20 bosons on Haldane's sphere at 2l = 8 with gate-screened repulsion

N = 20 bosons share the 9 orbitals of one Landau level on a sphere, a finite shell with l = 4. That is the value 2l = (1/2) N − 2 of the Read–Rezayi ν = 2 state. With n_m the number of pairs of angular momentum 2l − m (m even), and Haldane's pseudopotentials V_m as coefficients,
H = 0.5898 n₀ + 0.0922 n₂ + 0.0477 n₄ + 0.0348 n₆ + 0.031 n₈.
These are the rounded values for 1/r − 1/√(r² + 4) (in units of e²/εℓ) in the n = 0 Landau level, with r the chord in magnetic lengths ℓ and radius √4. There is no neutralizing background. Bound the ground-state energy E.

Bounds are rounded outwards (lower ones down, upper ones up), and the certificate's constant down. Gaps come from the printed numbers, and the shares of the excess are rounded to sum to 100%.

The 5 numbers n_m ≥ 0 sum to 190. Spread evenly over the pair states they give 50.07, the mean energy of all 3,108,105 states. The occupations 4 0 0 0 12 0 0 0 4 of the L_z orbitals give E ≤ 36.49. An unrestricted condensate (90 ms) gives E ≤ 38.19. The best vector in 61,731 occupation states (5 s) gives E ≤ 33.25. Gaps to the best upper bound are given as shares of the 16.82 gained below that mean.

Minimizing ⟨H⟩ over mean n_m, under conditions that every state obeys, bounds E from below. The rank-k density multipole has the square G_k = 20 + 2 Σ R_k(m) n_m ≥ 0, where the 6j symbol in R_k(m) = 9(−1)^m{4 4 8−m; 4 4 k} makes it a polynomial in x = (8 − m)(9 − m)/40 − 1: R₁ = x, R₂ = (120 x² + 3 x − 40)/77.
With G₁ alone, the minimum 15.94 has n₂ ≈ 154.55 and n₄ = 390/11, where R₁ ≈ 0.050, −0.500 and G₁ = 0. Dually, with rounded multipliers, every V_m ≥ 0.0881 + 0.0809 R₁, and Σ R_k n_m ≥ −10, so E ≥ 190·0.0881 − 10·0.0809 ≥ 15.93.
With G₁ and G₂ alone, the minimum 29.21 has n₀ ≈ 28.27, n₂ ≈ 122.96 and n₈ ≈ 38.77, where R₂ ≈ 0.509, −0.514, 1.000 and G₁ = G₂ = 0. Dually, again with rounded multipliers, every V_m ≥ 0.1845 + 0.3693 R₁ + 0.2157 R₂, so E ≥ 190·0.1845 − 10·0.5850 ≥ 29.20.
With G₁, …, G₃ alone, the minimum 31.95 has n₀ ≈ 35.11, n₂ ≈ 99.19, n₄ ≈ 12.26 and n₆ ≈ 43.43, where R₃ ≈ 0.255, −0.155, 0.474, −0.217 and G₁ = G₂ = G₃ = 0.
Each row gives the bound, and the multipole that its minimum violates most, both from unrounded n_m.
conditions | E ≥ | gap | worst multipole | time
G_k, k ≤ 1 | 15.94 | 103% | G₂ = −149 | <1 ms
G_k, k ≤ 2 | 29.21 | 24% | G₃ = −81 | <1 ms
G_k, k ≤ 3 | 31.95 | 7.7% | all ≥ 0 | <1 ms
Onsager's choice, subtracting the potential's own multipole expansion, gives 29.02 (gap 25%).

A rounded certificate for the full linear program subtracts
0.1604 G₁ + 0.1088 G₂ + 0.0419 G₃
from H, leaving the constant −6.22200 and pair energies ≥ 0.20087. So E ≥ 190·0.20087 − 6.22200 ≥ 31.94. The best trial state's excess of 1.31 over that sits, by unrounded values, in G₃ (58%), G₂ (35%) and n₈ (6%), with the other 1% in smaller terms. The unrounded certificate, which isn't printed, proves the stronger 31.95.

In all, 31.95 ≤ E ≤ 33.25, with the lower bound from the unrounded certificate.

The mean n_m at each optimum, and the structure factor from all the unrounded n_m (uncertified):
m | x | spread evenly | linear program | best trial
0 | 0.80 | 71.78 | 35.11 | 38.29
2 | 0.05 | 54.89 | 99.19 | 87.46
4 | −0.50 | 38.00 | 12.26 | 29.33
6 | −0.85 | 21.11 | 43.43 | 30.49
8 | −1.00 | 4.22 | 0 | 4.43
G_k/20 for k = 1, …, 8, linear program: 0, 0, 0, 3.98, 6.80, 1.31, 3.12, 3.39.
Best trial: 0.00, 0.21, 0.91, 3.83, 4.81, 2.79, 2.95, 3.33.

Adding ⟨H⟩ ≤ 33.25 and extremizing each quantity proves that every ground state has 35.11 ≤ ⟨n₀⟩ ≤ 38.55, 81.32 ≤ ⟨n₂⟩ ≤ 100.15, 22.04 ≤ ⟨G₅⟩ ≤ 136.46 and G₁ ≤ 8.10. As L(L + 1) = 20 G₁, its angular momentum is L ≤ 12, out of a possible 80.